27 particles with the Gaussian core exp(−2r²) in a periodic 2D cell

27 identical classical particles lie in a periodic cell of area 27, which is a 60° rhombus. They and their images interact by v(r) = exp(−2r²). Enclose e₀, the least value of the energy per particle e.

Bounds, including the one on the difference from the infinite crystal, are rounded outwards (lower ones down, upper ones up). Gaps come from the printed bounds.

The edges are 5.584, 5.584, and the wave exp(2πik·x) with indices (n₁ n₂) has k² = q/23.383, where q = n₁² + n₂² − n₁n₂. Take Ewald's split v = s + w with w = v and s = 0, as this Gaussian is wide, and let a hat denote the Fourier transform. Then e = b + ½ Σ s(r) + ½ Σ m ŵ(k). The first sum is over a particle's partners and images, averaged over particles, and the second over k ≠ 0, with m = |Σ exp(2πik·x)|²/729. The constant is b = [ŵ(0) − w(0)]/2 = 0.285398163. Both sums are nonnegative, so e₀ ≥ 0.2853.

A Bravais lattice fits if its reciprocal basis has integer indices with determinant ±27. The best found are:
basis | q | first three r (partners) | ½ Σ m ŵ | e, at most
(3 6) (3 −3) | 27, 27 | 1.075 (6), 1.861 (6), 2.149 (6) | 0.01579578 | 0.30119395
(1 5) (6 3) | 21, 27 | 0.948 (2), 1.075 (2), 1.291 (2) | 0.02437 | 0.30977
(5 3) (1 6) | 19, 31 | 0.901 (2), 1.151 (2), 1.258 (2) | 0.0314 | 0.3168
(1 4) (7 1) | 13, 43 | 0.746 (2), 1.356 (2), 1.448 (2) | 0.10132 | 0.3868
None of 304 numerical descents beats the first.

Following Delsarte and Yudin, move a function g(x) = Σ g_k cos(2πk·x)/27 from the first sum to the second. Both stay nonnegative if g lies below s summed over images and g_k ≥ −ŵ(k), and the bound rises by [g₀ − g(0)]/2. Linear programs find g, and Taylor bounds on boxes prove the inequality. Gaps are relative to the 0.0158 between b and the upper bound. Unused waves have g_k = 0, so their ½ Σ m ŵ is dropped, which is listed for the best trial on the same scale. The relaxed (dual) optimum can give an unused wave an impossible m ≤ −0.002, and the first with k² < 5.5 is named.
q up to | waves | lower bound | gap | dropped | violated | seconds
7 | 30 | no gain | – | 100% | m(10 5) = −0.023 | 0.04
13 | 54 | no gain | – | 100% | m(10 5) = −0.017 | 0.05
25 | 90 | no gain | – | 100% | – | 0.1
52 | 198 | 0.30119371 | 0.0015% | under 0.1% | – | 0.5 (second of two passes)
So 0.30119371 ≤ e₀ ≤ 0.30119395. The smallest gaps also reflect the solver's tolerance, which tightens from row to row.

Some waves of the best certificate, with m averaged over those related by symmetry (uncertified; 0 means zero within the solvers' tolerance):
indices | number | q | k | ŵ | ŵ + g_k | m, relaxed | m, trial
(1 1) | 6 | 1 | 0.207 | 1.27 | 1.12 | 0 | 0
(2 1) | 6 | 3 | 0.358 | 0.834 | 0.714 | 0 | 0
(2 2) | 6 | 4 | 0.414 | 0.675 | 0.567 | 0 | 0
(3 2) | 12 | 7 | 0.547 | 0.359 | 0.277 | 0 | 0
(3 3) | 6 | 9 | 0.620 | 0.235 | 0.169 | 0 | 0
(4 2) | 6 | 12 | 0.716 | 0.125 | 0.0752 | 0 | 0
(4 3) | 12 | 13 | 0.746 | 0.101 | 0.0572 | 0 | 0
(4 4) | 6 | 16 | 0.827 | 0.0537 | 0.0233 | 0 | 0
(5 3) | 12 | 19 | 0.901 | 0.0285 | 0.00686 | 0 | 0
(5 4) | 12 | 21 | 0.948 | 0.0187 | 0.00305 | 0 | 0
(5 5) | 6 | 25 | 1.034 | 0.00803 | 5.1×10⁻⁷ | 0 | 0
(6 3) | 6 | 27 | 1.075 | 0.00527 | 0 | 1 | 1
(6 4) | 12 | 28 | 1.094 | 0.00426 | 2.0×10⁻⁷ | 0 | 0
(6 5) | 12 | 31 | 1.151 | 0.00226 | 4.9×10⁻⁵ | 0 | 0
(6 6) | 6 | 36 | 1.241 | 0.000788 | 0.00025 | 0 | 0
(7 4) | 12 | 37 | 1.258 | 0.000638 | 0.0012 | 0 | 0
(7 5) | 12 | 39 | 1.291 | 0.000418 | 0.0010 | 0 | 0

The infinite triangular crystal has e = 0.301193943. The trial matches that, and nothing in this cell is more than 2.4×10⁻⁷ lower.